Testing 14 moments of five fermion modes

The c are fermion operators, and n = c†c. Does any state have these means?
  (a) ⟨n₁⟩ = 0.62, ⟨n₃⟩ = 0.56, ⟨n₄⟩ = 0.94, ⟨n₅⟩ = 0.18, ⟨n₁n₄⟩ = 0.58, ⟨n₂n₃⟩ = 0.34, ⟨n₂n₅⟩ = 0.06, ⟨c†₁c₄⟩ = 0.04, ⟨c†₃c₅⟩ = 0.04, ⟨n₁c†₂c₃⟩ = 0.26, ⟨n₁c†₂c₅⟩ = 0.16, ⟨n₂c†₃c₅⟩ = −0.08, ⟨c†₁c†₃c₄c₂⟩ = −0.02, ⟨c†₁c†₅c₄c₂⟩ = −0.08
  (b) ⟨n₁⟩ = 0.2, ⟨n₃⟩ = 0.56, ⟨n₄⟩ = 0.28, ⟨n₅⟩ = 0.24, ⟨n₁n₄⟩ = 0.04, ⟨n₂n₃⟩ = 0.36, ⟨n₂n₅⟩ = 0.16, ⟨c†₁c₄⟩ = 0.08, ⟨c†₃c₅⟩ = −0.16, ⟨n₁c†₂c₃⟩ = 0, ⟨n₁c†₂c₅⟩ = 0, ⟨n₂c†₃c₅⟩ = −0.24, ⟨c†₁c†₃c₄c₂⟩ = 0, ⟨c†₁c†₅c₄c₂⟩ = 0
  (c) ⟨n₁⟩ = 0.2, ⟨n₃⟩ = 0.66, ⟨n₄⟩ = 0.24, ⟨n₅⟩ = 0.44, ⟨n₁n₄⟩ = 0, ⟨n₂n₃⟩ = 0.16, ⟨n₂n₅⟩ = 0.04, ⟨c†₁c₄⟩ = −0.1, ⟨c†₃c₅⟩ = 0.22, ⟨n₁c†₂c₃⟩ = −0.1, ⟨n₁c†₂c₅⟩ = 0.1, ⟨n₂c†₃c₅⟩ = 0.08, ⟨c†₁c†₃c₄c₂⟩ = 0, ⟨c†₁c†₅c₄c₂⟩ = −0.2
  (d) ⟨n₁⟩ = 0.72, ⟨n₃⟩ = 0.24, ⟨n₄⟩ = 0.88, ⟨n₅⟩ = 0.04, ⟨n₁n₄⟩ = 0.54, ⟨n₂n₃⟩ = 0.04, ⟨n₂n₅⟩ = 0, ⟨c†₁c₄⟩ = −0.16, ⟨c†₃c₅⟩ = −0.08, ⟨n₁c†₂c₃⟩ = −0.24, ⟨n₁c†₂c₅⟩ = 0, ⟨n₂c†₃c₅⟩ = −0.1, ⟨c†₁c†₃c₄c₂⟩ = 0.16, ⟨c†₁c†₅c₄c₂⟩ = 0

(a) For A = x₁·n₁ + x₂·c†₁c₄ + x₃·c†₂c₃ + x₄·c†₂c₅ with real x, every state has ⟨A†A⟩ = xᵀMx ≥ 0 (the G condition). Here Mᵢⱼ is the real part of ⟨Oᵢ†Oⱼ⟩, for the operators O in A. The given means are real, so the adjoint of each operator has the same mean:
  M₁₁ = ⟨n₁⟩; M₁₂ = ⟨c†₁c₄⟩; M₁₃ = ⟨n₁c†₂c₃⟩; M₁₄ = ⟨n₁c†₂c₅⟩
  M₂₂ = ⟨n₄⟩ − ⟨n₁n₄⟩; M₂₃ = −⟨c†₁c†₃c₄c₂⟩; M₂₄ = −⟨c†₁c†₅c₄c₂⟩
  M₃₃ = ⟨n₃⟩ − ⟨n₂n₃⟩; M₃₄ = ⟨c†₃c₅⟩ − ⟨n₂c†₃c₅⟩
  M₄₄ = ⟨n₅⟩ − ⟨n₂n₅⟩
With the given numbers, M = [[0.62, 0.04, 0.26, 0.16], [0.04, 0.36, 0.02, 0.08], [0.26, 0.02, 0.22, 0.12], [0.16, 0.08, 0.12, 0.12]]. No principal 2 × 2 minor is negative. Completing squares,
  50xᵀMx = (2/3)(4x₁ + 2x₂ + 3x₃ + 3x₄)² + (1/5)(5x₁ − 3x₂ + 5x₃)² + (1/138)(46x₁ − x₂)² + (3111/230)x₂².

No square has a negative coefficient, which proves nothing by itself. But the means are those of 4|11010⟩ − |11001⟩ + 3|10110⟩ − |10101⟩ − 2|10011⟩ + 4|01110⟩ − |01101⟩ + |01011⟩ + |00111⟩ (created in the order of the modes), of squared norm 50.

(b) With the given numbers, M = [[0.2, 0.08, 0, 0], [0.08, 0.24, 0, 0], [0, 0, 0.2, 0.08], [0, 0, 0.08, 0.08]]. Completing squares,
  25xᵀMx = 2(x₃ + x₄)² + 3x₃² + (2/3)(x₁ + 3x₂)² + (13/3)x₁².

The means pass, and are those of −2|11000⟩ + |10010⟩ + 3|01100⟩ + |01010⟩ − 2|01001⟩ − 2|00110⟩ + |00101⟩ + |00011⟩, of squared norm 25.

(c) With the given numbers, M = [[0.2, −0.1, −0.1, 0.1], [−0.1, 0.24, 0, 0.2], [−0.1, 0, 0.5, 0.14], [0.1, 0.2, 0.14, 0.4]]. Completing squares,
  50xᵀMx = (1/12)(−5x₁ + 12x₂ + 10x₄)² + (5/228)(19x₁ − 12x₃ + 22x₄)² + (1/380)(243x₃ + 20x₄)² − (2671/20)x₃².

The squared forms are independent, so a negative coefficient makes xᵀMx negative for some x, and no state has these means. For example, A = 2n₁ + 2c†₁c₄ + c†₂c₃ − 2c†₂c₅ demands 4⟨n₁⟩ + ⟨n₃⟩ + 4⟨n₄⟩ + 4⟨n₅⟩ + 8⟨c†₁c₄⟩ − 4⟨c†₃c₅⟩ − 4⟨n₁n₄⟩ − ⟨n₂n₃⟩ − 4⟨n₂n₅⟩ + 4⟨n₁c†₂c₃⟩ − 8⟨n₁c†₂c₅⟩ + 4⟨n₂c†₃c₅⟩ − 4⟨c†₁c†₃c₄c₂⟩ + 8⟨c†₁c†₅c₄c₂⟩ ≥ 0, but 4·0.2 + 0.66 + 4·0.24 + 4·0.44 + 8·(−0.1) − 4·0.22 − 0.16 − 4·0.04 + 4·(−0.1) − 8·0.1 + 4·0.08 + 8·(−0.2) = −0.3.

(d) With the given numbers, M = [[0.72, −0.16, −0.24, 0], [−0.16, 0.34, −0.16, 0], [−0.24, −0.16, 0.2, 0.02], [0, 0, 0.02, 0.04]]. Completing squares,
  50xᵀMx = (1/2)(x₃ + 2x₄)² + (4/9)(9x₁ − 2x₂ − 3x₃)² + (1/198)(−64x₂ + 33x₃)² − (541/99)x₂².

No state has these means: A = n₁ + c†₁c₄ + 2c†₂c₃ demands ⟨n₁⟩ + 4⟨n₃⟩ + ⟨n₄⟩ + 2⟨c†₁c₄⟩ − ⟨n₁n₄⟩ − 4⟨n₂n₃⟩ + 4⟨n₁c†₂c₃⟩ − 4⟨c†₁c†₃c₄c₂⟩ ≥ 0, but 0.72 + 4·0.24 + 0.88 + 2·(−0.16) − 0.54 − 4·0.04 + 4·(−0.24) − 4·0.16 = −0.06.